Bounds on the spin states of a dimer of σ-bonded four-orbital ions with 12 electrons

The cluster has eight orbitals and 12 electrons, with model parameters in eV:
- ion A: orbitals σ, a, b and c at ε = 0; U = 5, J = 0.8
- ion B: orbitals σ, a, b and c at ε = −0.5; U = 5, J = 0.8
Each atom has Σ εᵢnᵢ + U Σ nᵢ↑nᵢ↓, plus Kanamori's (U − 5J/2)nᵢnⱼ − 2J Sᵢ·Sⱼ + J(c†ᵢ↑c†ᵢ↓cⱼ↓cⱼ↑ + h.c.) for each pair of its orbitals. The hopping −t Σσ (c†ᵢσ cⱼσ + h.c.) has t = 0.8 for A(σ)–B(σ).

E(S) is this finite model's lowest energy with total spin S, measured from 94.2 eV, the rounded minimum without hopping. Which spin is lowest, and how much of the Hilbert space does a proof need?

Bounds are rounded outwards (lower ones down, upper ones up, after a tiny safety margin that can shift even round values). Unless stated otherwise, differences and percentages come from the printed numbers, and those marked ≤ are rounded up.

Write n(s) for an atom with n electrons and spin s. The atomic multiplets used below are
- A: 5(3/2) at 30.8; 5(1/2) at 33.2 and 35.6; 6(1) at 48.6; 6(0) at 50.2; 7(1/2) at 69
- B: 5(1/2) at 30.7 and 33.1; 6(1) at 45.6; 6(0) at 47.2; 7(1/2) at 65.5

Sort the states of spin S into classes by the multiplet on each atom. If a state's parts have lengths xₖ, then ⟨H⟩ ≥ Σ fₖxₖ² − 2Σ τₖₗxₖxₗ, where fₖ is class k's atomic energy and τₖₗ, for l < k, is the norm of the hopping between two classes. So this comparison matrix's lowest eigenvalue bounds E(S) from below. H also conserves the parity of the electron count in each of {A(σ), B(σ)}, A(a), A(b), A(c), B(a), B(b) and B(c), so each parity sector can have its own matrix, and E(S) is at least the least of their bounds. Numerically a lowest state lies in (even, even, odd, even, even, even, odd) for S = 0, (even, even, even, odd, even, even, odd) for S = 1 and (odd, odd, odd, even, even, odd, even) for S = 2. There the matrix has six classes for S = 0, seven classes for S = 1 and two classes for S = 2.

class | A B | f | τ to earlier rows, S = 0 | τ to earlier rows, S = 1 | τ to earlier rows, S = 2 | x² at the bound, S = 0 | true weight
1 | 6(1) 6(1) | 0 | – | – | – | 0.940 | 0.940
2 | 6(0) 6(1) | 1.6 | no such state | – | no such state | – | –
3 | 6(1) 6(0) | 1.6 | no such state | – | no such state | – | –
4 | 5(3/2) 7(1/2) | 2.1 | no such state | no such state | 0.800 to 1 | – | –
5 | 6(0) 6(0) | 3.2 | – | no such state | no such state | 0.003 | 0.003
6 | 5(1/2) 7(1/2) | 4.5 | 0.800 to 1, 0.462 to 5 | 0.653 to 1, 0.462 to 2, 0.462 to 3 | no such state | 0.027 | 0.027
7 | 7(1/2) 5(1/2) | 5.5 | 0.800 to 1, 0.462 to 5 | 0.653 to 1, 0.462 to 2, 0.462 to 3 | no such state | 0.019 | 0.019
8 | 5(1/2) 7(1/2) | 6.9 | 0.566 to 1, 0.327 to 5 | 0.462 to 1, 0.327 to 2, 0.327 to 3 | no such state | 0.006 | 0.006
9 | 7(1/2) 5(1/2) | 7.9 | 0.566 to 1, 0.327 to 5 | 0.462 to 1, 0.327 to 2, 0.327 to 3 | no such state | 0.005 | 0.005

With their entries unrounded, the matrices' lowest eigenvalues are at least −0.3354, −0.2498 and −0.2701. Next, keep all states below a cut in f. Alone they give an upper bound. Keeping their coupling to the rest, whose own block is replaced by floors from its comparison matrix, gives a lower bound. For S = 0 the cuts keep 36, 36, 245 and 296 of 336 states. The last row is a verified diagonalization, and the others took 1.4 s in all.

method | E(0) | E(1) | E(2)
classes by charge alone | ≥ −0.479 | ≥ −0.794 | ≥ −0.442
classes by multiplet | ≥ −0.385 | ≥ −0.541 | ≥ −0.442
classes by multiplet and parity | ≥ −0.336 | ≥ −0.250 | ≥ −0.271
cut at 1 eV | [−0.336, 0.001] | [−0.250, 0.001] | [−0.271, 0.001]
cut at 3 eV | [−0.336, 0.001] | [−0.250, −0.108] | [−0.271, −0.270]
cut at 6 eV | [−0.336, −0.251] | [−0.250, −0.187] | [−0.271, −0.270]
cut at 10 eV | [−0.336, −0.335] | [−0.250, −0.249] | [−0.271, −0.270]
all states | [−0.3354, −0.3353] | [−0.2498, −0.2497] | [−0.2701, −0.2700]

For S = 0 the multiplet bound in the sector shown is tight to 10⁻⁶ eV before rounding. The ground state is a singlet, and the quintet is 65.2 to 65.4 meV higher. Given its upper bound, the rows down to classes by multiplet and parity already exclude the other spins shown.

With every hopping scaled, the bound by multiplet and parity and a numerical eigenvector give these brackets.

factor | E(0) | E(1) | E(2) | width/|E(0)|
0.25 | [−0.02156, −0.02155] | [−0.01449, −0.01448] | [−0.01888, −0.01887] | ≤0.05%
0.5 | [−0.08575, −0.08574] | [−0.05898, −0.05897] | [−0.07362, −0.07361] | ≤0.02%
1.5 | [−0.72687, −0.72686] | [−0.59280, −0.59279] | [−0.54453, −0.54452] | ≤0.01%
2 | [−1.22902, −1.22901] | [−1.07634, −1.07633] | [−0.86377, −0.86376] | ≤0.01%